Exactly solvable pieces for the spin-3/2 Heisenberg model on the J₁–J₂ body-centred cubic lattice, J = (1, 1/2)

Spins 3/2 sit on the infinite J₁–J₂ body-centred cubic lattice. Its 3D cell has one site (A), and A(1,0,0) is A shifted by (1,0,0) cells. Each cell's seven bonds form two symmetry classes:
class 1, J₁ = 1: A–A(1,0,0), A–A(0,1,0), A–A(0,0,1), A–A(1,1,1) (first neighbours, making a connected net)
class 2, J₂ = 1/2: A–A(1,1,0), A–A(1,0,1), A–A(0,1,1) (second neighbours, making separate nets)
H = Σ J Sᵢ·Sⱼ counts each bond once, with ħ = 1. Bound the ground-state energy per site, e.

Decimal bounds are rounded outwards (lower ones down, upper ones up). Gaps and percentages come from the printed numbers.

Let cₖ be the mean of ⟨S·S⟩ over class k. The classes have 4 and 3 bonds per site, so e = 4c₁ + (3/2)c₂. An operator inequality on a small piece, averaged over its symmetry copies, constrains c₁ and c₂ in any state. Minimizing e under such constraints gives a lower bound. A piece's sites are numbered as listed, and a sum of spins shares its letter with its quantum number.

Single bonds allow −15/4 ≤ c₁, c₂ ≤ 9/4, so e ≥ −165/8, with the optimum c = (−15/4, −15/4).

Stars.
(a) On the eight-arm star {A, A(1,0,0), A(−1,0,0), A(0,1,0), A(0,−1,0), A(0,0,1), A(0,0,−1), A(1,1,1), A(−1,−1,−1)}, K = S₂+…+S₉ and T = S₁+K give S₁·K = (1/2)T(T+1) − (1/2)K(K+1) − 15/8, with minimum −39/2 at (K, T) = (12, 21/2) (next −18 at (11, 19/2), then −33/2 at (10, 17/2)). Its eight bonds of class 1 give 8c₁ ≥ −39/2, which the last optimum's −30 violates.
(b) On the 14-arm star {A, A(1,0,0), A(−1,0,0), A(0,1,0), A(0,−1,0), A(0,0,1), A(0,0,−1), A(1,1,0), A(−1,−1,0), A(1,0,1), A(−1,0,−1), A(0,1,1), A(0,−1,−1), A(1,1,1), A(−1,−1,−1)}, K = S₂+…+S₁₅ and T = S₁+K give S₁·K = (1/2)T(T+1) − (1/2)K(K+1) − 15/8, with minimum −33 at (K, T) = (21, 39/2) (next −63/2 at (20, 37/2), then −30 at (19, 35/2)). Its eight class-1 and six class-2 bonds give 8c₁ + 6c₂ ≥ −33, which the last optimum's −105/2 violates.
By (a) and (b), e = (1/4)(8c₁) + (1/4)(8c₁ + 6c₂) ≥ −39/8 − 33/4 = −105/8, now at c = (−39/16, −9/4).

Simplices.
(c) On the tetrahedron {A, A(1,0,0), A(0,0,−1), A(0,−1,−1)}, T = S₁+S₂+S₃+S₄ gives S₁·S₂ + S₁·S₃ + S₁·S₄ + S₂·S₃ + S₂·S₄ + S₃·S₄ = (1/2)T(T+1) − 15/2, with minimum −15/2 at T = 0 (next −13/2 at 1, then −9/2 at 2). Its bonds 1–2, 1–3, 2–4, 3–4 (class 1) and 1–4, 2–3 (class 2) give 4c₁ + 2c₂ ≥ −15/2, which the last optimum's −57/4 violates.
By (a) and (c), e = (1/8)(8c₁) + (3/4)(4c₁ + 2c₂) ≥ −39/16 − 45/8 = −129/16, now at c = (−39/16, 9/8).

Complete multipartite pieces gain nothing, as c = (−39/16, 9/8) still satisfies all 9 inequalities kept for these pieces, which aren't listed here.

Pieces with weighted inner bonds.
(d) On the 6-site piece {A, A(1,1,0), A(1,0,0), A(0,1,0), A(0,0,−1), A(1,1,1)}, K = S₁+S₂, L = S₃+S₄, M = S₅+S₆, N = L+M and T = K+N give 4K·N + 2L·M + 7S₁·S₂ = 2T(T+1) − N(N+1) − M(M+1) − L(L+1) + (3/2)K(K+1) − 105/4, with minimum −201/4 at (K, L, M, N, T) = (0, 3, 3, 0, 0), (3, 3, 3, 5, 2) and (3, 3, 3, 6, 3) (next −197/4). Its eight class-1 and five class-2 bonds, counted with their weights, give 32c₁ + 15c₂ ≥ −201/4, which the last optimum's −489/8 violates.
(e) On the four-triangle windmill {A, A(1,0,0), A(1,1,1), A(−1,0,0), A(−1,−1,−1), A(0,1,0), A(0,0,−1), A(0,−1,0), A(0,0,1)}, K = S₂+S₃, L = S₄+S₅, M = S₆+S₇, N = S₈+S₉, P = K+L+M+N and T = S₁+P give 2S₁·P + S₈·S₉ + S₆·S₇ + S₄·S₅ + S₂·S₃ = T(T+1) − P(P+1) + (1/2)N(N+1) + (1/2)M(M+1) + (1/2)L(L+1) + (1/2)K(K+1) − 75/4, with minimum −30 at (K, L, M, N, P, T) = (2, 2, 2, 2, 8, 13/2), (2, 2, 2, 3, 9, 15/2), (2, 2, 3, 3, 10, 17/2), (2, 3, 3, 3, 11, 19/2) and (3, 3, 3, 3, 12, 21/2) (next −29), up to swapping like groups of sites. Its eight class-1 and four class-2 bonds, counted with their weights, give 16c₁ + 4c₂ ≥ −30, which the last optimum's −69/2 violates.
By (d) and (e), e = (1/14)(32c₁ + 15c₂) + (3/28)(16c₁ + 4c₂) ≥ −201/56 − 45/14 = −381/56, now at c = (−249/112, 39/28).

Trial states give upper bounds.
Put A up, reversing with each step along the first, second or third axis. Then 4 of 4 and 0 of 3 bonds are antiparallel, so c = (−9/4, 9/4) and e ≤ −45/8 = −5.625.
On each antiparallel bond, with i up and j down, now apply exp(−2iθ SˣᵢSʸⱼ), and write s = sin θ, u = cos θ. These gates commute, and a partner of spin S shortens a site's mean spin by u^(2S). Summing 2S over a site's partners gives m = 24. With g = uᵐ⁻¹, a gated bond's ⟨S·S⟩ is multiplied by gᵢgⱼ + s(gᵢ + gⱼ), and any other's by u^(2S) for each partner that its ends don't share:
  c₁ = −(9/4)u⁴⁶ − (9/2)su²³
  c₂ = (9/4)u²⁴
At s = 0.05, c ≈ (−2.34274, 2.18342) and e ≤ −6.0958.

Each row keeps the pieces above it, except in the last column. Gaps run from the exact fractions above to the −6.0958 of the gated state, relative to its magnitude.
pieces added | inequalities kept for these pieces (the strongest for each left side) | e ≥ | gap | e ≥ from these and single bonds
single bonds | 4 | −20.6250 | 238% | −20.6250
stars | 6 | −13.1250 | 115% | −13.1250
simplices | 1 | −8.0625 | 32% | −8.6250
complete multipartite pieces | 9 | −8.0625 | 32% | −8.2500
pieces with weighted inner bonds | 138 | −6.8036 | 12% | −6.8036
The last column also rests on:
  6c₁ + 3c₂ ≥ −45/4, from equal weights on the triangular bipyramid {A, A(1,0,0), A(0,−1,−1), A(0,−1,0), A(0,0,−1)}
  8c₁ ≥ −21, from equal weights on the complete bipartite graph of 2 + 4 sites {A, A(1,1,0), A(1,0,0), A(0,1,0), A(0,0,−1), A(1,1,1)}
  for simplices, e = (1/2)(−c₂) + (4c₁ + 2c₂) ≥ −9/8 − 15/2 = −69/8
  for complete multipartite pieces, e = (1/2)(6c₁ + 3c₂) + (1/8)(8c₁) ≥ −45/8 − 21/8 = −33/4
Of the inequalities kept in all rows together, 147 aren't printed above, as no bound in the table needs them.

So −6.8036 ≤ e ≤ −6.0958. The gated state leaves slack 8.0336 in (d) and 1.2498 in (e). Multiplied by 1/14 and 3/28, that is 81% and 19% of the gap of 0.7078. With e ≤ −6.0958, single bonds and the lettered inequalities force −2.438 ≤ c₁ ≤ −1.338; c₂ ≥ −0.495.

Varying J₂ alone also uses:
  6c₂ ≥ −15, from equal weights on the six-arm star {A, A(1,1,0), A(−1,−1,0), A(1,0,1), A(−1,0,−1), A(0,1,1), A(0,−1,−1)}
  32c₁ + 17c₂ ≥ −219/4, from weights 5 (1–2), 4 (1–3, 1–4, 1–5, 1–6, 2–3, 2–4, 2–5, 2–6) and 3 (3–5, 3–6, 4–5, 4–6) on the 6-site piece {A, A(1,1,0), A(1,0,0), A(0,1,0), A(0,0,−1), A(1,1,1)}
  80c₁ + 39c₂ ≥ −513/4, from weights 15 (1–2), 10 (1–3, 1–4, 1–5, 1–6, 2–3, 2–4, 2–5, 2–6) and 6 (3–5, 3–6, 4–5, 4–6) on the 6-site piece {A, A(1,1,0), A(1,0,0), A(0,1,0), A(0,0,−1), A(1,1,1)}
The bound is then a broken line:
J₂ | optimal c | e ≥
0 to 1/3 | (−39/16, 9/4) | −39/4 + (27/4)J₂
1/3 to 5/8 | (−249/112, 39/28) | −249/28 + (117/28)J₂
5/8 to 13/20 | (−3/4, −7/4) | −3 − (21/4)J₂
13/20 to 17/24 | (−45/112, −69/28) | −45/28 − (207/28)J₂
17/24 to 2 | (−49/128, −5/2) | −49/32 − (15/2)J₂